The order of the low levels of BeH₂⁴⁺ (isosceles triangle with apex angle 150°, R = 1.25 bohr)

Two electrons move in the continuum around fixed nuclei: H(1) and H(2) are each a distance R from Be, at an angle of 150°, where R = 1.25. In atomic units Ĥ = h₁ + h₂ + 1/r₁₂, with h = −∇²/2 − 1/r_H(1) − 4/r_Be − 1/r_H(2). Energies omit the nuclear repulsion, 2·4/1.25 + 1/2.415 ≈ 6.814. The point group is C2v, with H(1) at (0, 1.21, −0.22), Be at (0, 0, 0.11) and H(2) at (0, −1.21, −0.22). Levels are numbered 1¹A₁, 2¹A₁, … in each sector. How much of their order can be proved?

Bounds are rounded outwards (lower ones down, upper ones up). Gaps come from the printed numbers.

The states of h below −1.48 are counted by the eigenvalues above 1 of its Birman–Schwinger kernel. Expanding that in 1518 Sturmians, with a bound on the rest, shows that eigenvalue number 15 is at most 0.919, so there are only 14: 7×a₁ + 3×b₂ + 3×b₁ + a₂. Gaussian orbitals |i⟩ approximate those, and 4×b₂ + 7×a₁ + 3×b₁ + a₂ more allow for correlation. Bounds on their residuals prove h ≥ Σ eᵢ|i⟩⟨i| − 1.48(1 − P), where P projects on all 29. These are the main ones used below, with their radius about the centre of charge, their mean inverse distance from each kind of centre (which shows where they sit) and their e:

orbital | √⟨r²⟩ | ⟨1/r_H(1)⟩ | ⟨1/r_Be⟩ | e
1a₁ | 0.445 | 0.80 | 4.00 | −9.604
1b₂ | 1.21 | 1.03 | 1.06 | −3.882
2a₁ | 1.32 | 0.91 | 1.12 | −3.613
1b₁ | 1.21 | 0.67 | 1.10 | −3.310
3a₁ | 1.3 | 0.65 | 1.10 | −3.237
4a₁ | 1.8 | 0.75 | 0.68 | −2.173

Without repulsion a configuration has its bare energy, the sum of its e. A state with an electron outside P is only known to lie above −9.604 − 1.48 = −11.084, a ceiling on every bound from these orbitals. Bazley's projection restores part of the repulsion: by Cauchy–Schwarz, 1/r₁₂ is at least the operator that is (Q r₁₂ Q)⁻¹ on a set Q of configurations and 0 elsewhere, so that replacement lowers every level. Here Q holds all 841 products, and the true Ĥ in the same space gives upper bounds (8.7 s). Each gap is relative to the level's distance below the one-electron ion at −9.602.

level | leading configuration (uncertified) | its bare energy | lower | upper | gap
1¹A₁ | (1a₁)² 98% | −9.604 − 9.604 = −19.208 | −17.020 | −16.853 | 2.3%
1³B₂ | 1a₁ 1b₂ 98% | −9.604 − 3.882 = −13.486 | −12.586 | −12.575 | 0.37%
1¹B₂ | 1a₁ 1b₂ 96% | −9.604 − 3.882 = −13.486 | −12.500 | −12.474 | 0.91%
1³A₁ | 1a₁ 2a₁ 96% | −9.604 − 3.613 = −13.217 | −12.399 | −12.389 | 0.36%
2¹A₁ | 1a₁ 2a₁ 94% | −9.604 − 3.613 = −13.217 | −12.264 | −12.225 | 1.5%
1³B₁ | 1a₁ 1b₁ 97% | −9.604 − 3.310 = −12.914 | −12.003 | −11.989 | 0.59%
2³A₁ | 1a₁ 3a₁ 95% | −9.604 − 3.237 = −12.841 | −11.962 | −11.950 | 0.51%
1¹B₁ | 1a₁ 1b₁ 94% | −9.604 − 3.310 = −12.914 | −11.918 | −11.886 | 1.4%
3¹A₁ | 1a₁ 3a₁ 93% | −9.604 − 3.237 = −12.841 | −11.870 | −11.840 | 1.3%
3³A₁ | 1a₁ 4a₁ 98% | −9.604 − 2.173 = −11.777 | −11.165 | −11.137 | 1.8%
4¹A₁ | 1a₁ 4a₁ 96% | −9.604 − 2.173 = −11.777 | −11.157 | −11.128 | 1.9%

The same calculation puts every other level at −11.084 or above, so exactly 6·1 + 5·3 = 21 states lie lower, counting each level's spin and spatial degeneracy. The proved order is 1¹A₁ < 1³B₂ < 1¹B₂ < 1³A₁ < 2¹A₁ < 1³B₁ < 2³A₁ < 1¹B₁ < 3¹A₁ < {3³A₁, 4¹A₁}, with overlapping enclosures in braces. Repulsion puts 2³A₁ below 1¹B₁, although 1a₁ 3a₁ starts 0.073 above 1a₁ 1b₁.

Separate Temple–Lehmann bounds with correlated Gaussians narrow 1¹A₁ to [−16.8625612, −16.8625470], 1³B₂ to [−12.576472, −12.576292], 1¹B₂ to [−12.4773844, −12.4773245], 2¹A₁ to [−12.22867, −12.22817] and 3¹A₁ to [−11.8456, −11.8443].

Where one configuration makes up at least half of both a triplet and a singlet of the same symmetry, the best of these enclosures test Hund's rule. The means are those of the pure configuration in each spin:

configuration | levels | ⟨r₁₂⟩ | ⟨1/r₁₂⟩ | singlet − triplet | lower level
1a₁ 1b₂ | 1³B₂, 1¹B₂ | 1.24, 1.16 | 0.952, 1.10 | [0.0989076, 0.0991475] | triplet
1a₁ 2a₁ | 1³A₁, 2¹A₁ | 1.34, 1.30 | 0.869, 1.07 | [0.16033, 0.17083] | triplet
1a₁ 1b₁ | 1³B₁, 1¹B₁ | 1.22, 1.14 | 0.978, 1.15 | [0.071, 0.117] | triplet
1a₁ 3a₁ | 2³A₁, 3¹A₁ | 1.28, 1.22 | 0.932, 1.11 | [0.1044, 0.1177] | triplet
1a₁ 4a₁ | 3³A₁, 4¹A₁ | 1.76, 1.75 | 0.659, 0.680 | [−0.020, 0.037] | undecided